Bound states of a network with six attractive vertices and one lead

The wires are AB, EG, EH of length 1; BD, EF, GJ, HI of length 2; AC, BE, HJ of length 3. A half-infinite lead starts at I. A continuous ψ has the energy ∫ψ′² + Σαψ(vertex)², with α = −2 at D, I and J; α = −1 at F, G and H; α = 0 at C and E; α = 1 at A and B. Count the levels λ = −κ² below the continuum, and bound them.

Bounds on λ and κ are rounded outwards (lower ones down, upper ones up), and for the supersolution κ coth κℓ is rounded down and κ/sinh κℓ up. Percentages come from the printed bounds, and are rounded up.

For given vertex values, named after the vertices, the least energy is approached with ψ linear on the wires and nearly constant on the leads:

7A²/3 + 17B²/6 + C²/3 − 3D²/2 + 17E²/6 − F²/2 + G²/2 + 5H²/6 − 3I²/2 − 7J²/6 − 2AB − 2AC/3 − BD − 2BE/3 − EF − 2EG − 2EH − GJ − HI − 2HJ/3
= (1/3)(C − A)² + 2(A − B/2)² − (3/2)(D + B/3)² + (5/2)(B − 2E/15)² − (1/2)(F + E)² − (3/2)(I + H/3)² + (148/45)(E − 45G/148 − 45H/148)² + (29/148)(G − 45H/29 − 74J/29)² + (13/58)(H − 193J/39)² − (928/117)J².

With four negative squares, there are exactly four negative levels.

Cutting every wire at its midpoint lowers all levels, and forcing ψ = 0 at a vertex's neighbours raises the lowest. Either way, each attractive vertex is left at the centre of a star, whose κ solves one equation.

vertex | cut star | pinned star
D | κ[tanh(κ)] = 2, κ ≤ 2.066 | κ[coth(2κ)] = 2, κ ≥ 1.99
F | κ[tanh(κ)] = 1, κ ≤ 1.2 | κ[coth(2κ)] = 1, κ ≥ 0.957
G | κ[tanh(κ/2) + tanh(κ)] = 1, κ ≤ 0.888 | unbound: Σ1/ℓ = 3/2 ≥ 1
H | κ[tanh(κ/2) + tanh(κ) + tanh(3κ/2)] = 1, κ ≤ 0.627 | unbound: Σ1/ℓ = 11/6 ≥ 1
I | κ[1 + tanh(κ)] = 2, κ ≤ 1.109 | κ[1 + coth(2κ)] = 2, κ ≥ 0.98
J | κ[tanh(κ) + tanh(3κ/2)] = 2, κ ≤ 1.142 | κ[coth(2κ) + coth(3κ)] = 2, κ ≥ 0.977

So −4.27 ≤ λ₁ ≤ −3.96.

For given vertex values, the least energy plus κ²∫ψ² is a quadratic form. Its matrix Q has the diagonal α + κ×(leads) + Σκ coth κℓ and the off-diagonals −κ/sinh κℓ. At κ = 2.01, (κ coth κℓ, κ/sinh κℓ) is (2.083, 0.549) for ℓ = 1; (2.011, 0.073) for ℓ = 2; (2.010, 0.010) for ℓ = 3. Rounded down and applied to (1, 1, 1, 20, 1, 1, 1, 1, 1, 1), Q gives

A: 5.093×1 − 0.549×1 − 0.010×1 = 4.534
B: 7.104×1 − 0.549×1 − 0.073×20 − 0.010×1 = 5.085
C: 2.010×1 − 0.010×1 = 2
D: 0.011×20 − 0.073×1 = 0.147
E: 8.187×1 − 0.010×1 − 0.073×1 − 0.549×(1 + 1) = 7.006
F: 1.011×1 − 0.073×1 = 0.938
G: 3.094×1 − 0.549×1 − 0.073×1 = 2.472
H: 5.104×1 − 0.549×1 − 0.073×1 − 0.010×1 = 4.472
I: 2.021×1 − 0.073×1 = 1.948
J: 2.021×1 − 0.073×1 − 0.010×1 = 1.938

Such a positive vector with no negative row (a supersolution) makes Q positive semidefinite, so λ₁ ≥ −4.0401. In general Q has one negative pivot for each level below −κ². Take the pivots from A to J.

At κ = 2 they are 5.07, 7.02, 2.00, 0.00058, 8.15, 1.00, 3.04, 5.04, 2.00, 2.00, and at 1.999 the negative one is D's −0.00042, so −4.0000 ≤ λ₁ ≤ −3.9960.
At κ = 1.021 they are 3.35, 4.19, 1.02, −0.961, 4.73, 0.041, 1.17, 2.16, 0.043, 0.0026, and at 1.02 the negative ones are D's −0.96 and J's −0.00018, so −1.0425 ≤ λ₂ ≤ −1.0404.
At κ = 0.995 they are 3.31, 4.12, 0.997, −0.986, 4.65, 0.016, 1.03, 1.93, −0.012, 0.00015, and at 0.994 the negative ones are D's −0.99, I's −0.014 and J's −0.010, so −0.9901 ≤ λ₃ ≤ −0.9880.
At κ = 0.978 they are 3.28, 4.08, 0.980, −1.00, 4.60, 0.00060, −3.48, 4.12, −0.023, 0.021, and at 0.977 the negative ones are D's −1.0, F's −0.00033, I's −0.029 and J's −0.0099, so −0.9565 ≤ λ₄ ≤ −0.9545.

Against those upper bounds, κ² of the deepest cut stars overstates the binding energies by at most 6.9%, 39%, 33% and 29%, and the supersolution, with κ set just above the numerical ground state's, overstates the first by at most 1.2%.